Certified correlations of the spin-½ Kitaev–Heisenberg bond-alternating chain with a field along x

Each cell n ∈ ℤ has spins aₙ and bₙ of length ½ (ħ = 1), and

H = Σₙ [−aₙ·bₙ + 0.5 (aˣₙbˣₙ + bᶻₙaᶻₙ₊₁) + bₙ·aₙ₊₁ − 0.5 (aˣₙ + bˣₙ)].

Bound the mean of O = aˣₙbˣₙ, averaged over n, in every ground state, and then other correlations.

Bounds, including those on probabilities, are rounded outwards (lower ones down, upper ones up). Widths and probabilities come from the printed bounds.

The spectrum of O runs from −0.25 to 0.25. A matrix-product state of bond dimension χ = 32 has energy at most U = −0.9307 per cell. A ground state of H is a trial state for H + tΣₙO, so if that operator's energy is at least L(t), then t⟨O⟩ ≥ L(t) − U.

For t = 0.5, that operator is the sum of the translates of

K = −0.24 a₁·b₁ − 0.76 a₂·b₂ + 0.26 aˣ₁bˣ₁ + 0.74 aˣ₂bˣ₂ + 0.64 b₁·a₂ + 0.36 b₂·a₃ + 0.36 bᶻ₁aᶻ₂ + 0.14 bᶻ₂aᶻ₃ + 0.02 aˣ₁ − 0.34 aˣ₂ − 0.18 aˣ₃ − 0.3 bˣ₁ − 0.2 bˣ₂.

The lowest of the 32 levels of K is −0.9651. So ⟨O⟩ ≥ (−0.966 + 0.9307)/0.5 ≥ −0.071.

For t = −0.5, take

K = −0.38 a₁·b₁ − 0.62 a₂·b₂ + 0.72 b₁·a₂ + 0.28 b₂·a₃ + 0.46 bᶻ₁aᶻ₂ + 0.04 bᶻ₂aᶻ₃ + 0.02 aˣ₁ − 0.36 aˣ₂ − 0.16 aˣ₃ − 0.36 bˣ₁ − 0.14 bˣ₂.

The lowest of the 32 levels of K is −0.9591. So ⟨O⟩ ≤ (−0.960 + 0.9307)/(−0.5) ≤ 0.059.

Averaged over translations, any state's density matrix on the consecutive sites a₁, b₁, a₂, b₂, a₃, b₃, a₄ (written a₁…a₄) has equal marginals on its first and last five spins. Minimizing the energy over all such matrices, at round values of t picked with hindsight from the optimization below, gives:

t | L(t) | ⟨O⟩
−0.5 | −0.944 | ≤ 0.027
−0.2 | −0.9353 | ≤ 0.023
−0.1 | −0.9339 | ≤ 0.032
0.1 | −0.9327 | ≥ −0.020
0.2 | −0.9329 | ≥ −0.011
0.5 | −0.938 | ≥ −0.015

With t optimized for each side, and shown rounded, the interval closes as follows. Each row rests on separate certificates, which are not printed. Widths are fractions of the operator's spectral range.

best cluster tried of each length, by L(0) | L(0) | best t (lower, upper) | ⟨O⟩ | width | time
a₁b₁a₂ | −0.997 | 2.48, −1.04 | −0.162 to 0.095 | 51% | 0.03 s
b₁…a₃ | −0.970 | 0.88, −0.88 | −0.097 to 0.089 | 37% | 0.05 s
a₁…a₃ | −0.9393 | 0.47, −0.48 | −0.031 to 0.039 | 14% | 0.09 s
a₁…b₃ | −0.9387 | 0.47, −0.44 | −0.031 to 0.031 | 12% | 0.2 s
a₁…a₄ | −0.9330 | 0.27, −0.27 | −0.011 to 0.023 | 6.8% | 0.9 s

Without any U, a₁…a₄ allows −0.25 to 0.25; with U = −0.708 (χ = 1), −0.181 to 0.183; with U = −0.908 (χ = 2), −0.051 to 0.062.

The same method bounds other means. The last two columns, from the density matrix that gives L(0) and from the trial state, are uncertified.

operator | spectral range | proved on a₁…a₄ | width | at L(0) | trial state
aₙ·bₙ | 1 | 0.094 to 0.138 | 4.4% | 0.116 | 0.111
aˣₙbˣₙ | 0.5 | −0.011 to 0.023 | 6.8% | 0.006 | 0.008
bₙ·aₙ₊₁ | 1 | −0.717 to −0.671 | 4.6% | −0.697 | −0.703
bᶻₙaᶻₙ₊₁ | 0.5 | −0.247 to −0.234 | 2.6% | −0.242 | −0.242
aˣₙ | 1 | −0.036 to 0.038 | 7.4% | 0.001 | 0.001
aᶻₙbᶻₙ | 0.5 | 0.045 to 0.092 | 9.4% | 0.068 | 0.061
aʸₙbʸₙ | 0.5 | 0.024 to 0.062 | 7.6% | 0.043 | 0.041
bˣₙaˣₙ₊₁ | 0.5 | −0.235 to −0.211 | 4.8% | −0.224 | −0.227
bʸₙaʸₙ₊₁ | 0.5 | −0.241 to −0.218 | 4.6% | −0.231 | −0.234

These averages over n have consequences. The spins bₙ and aₙ₊₁ are entangled for at least some n, as −0.671 < −0.25, the limit for separable states, and form a singlet with mean probability 92.1 to 96.7%. The signs of ⟨aˣₙbˣₙ⟩ and ⟨aˣₙ⟩ stay open.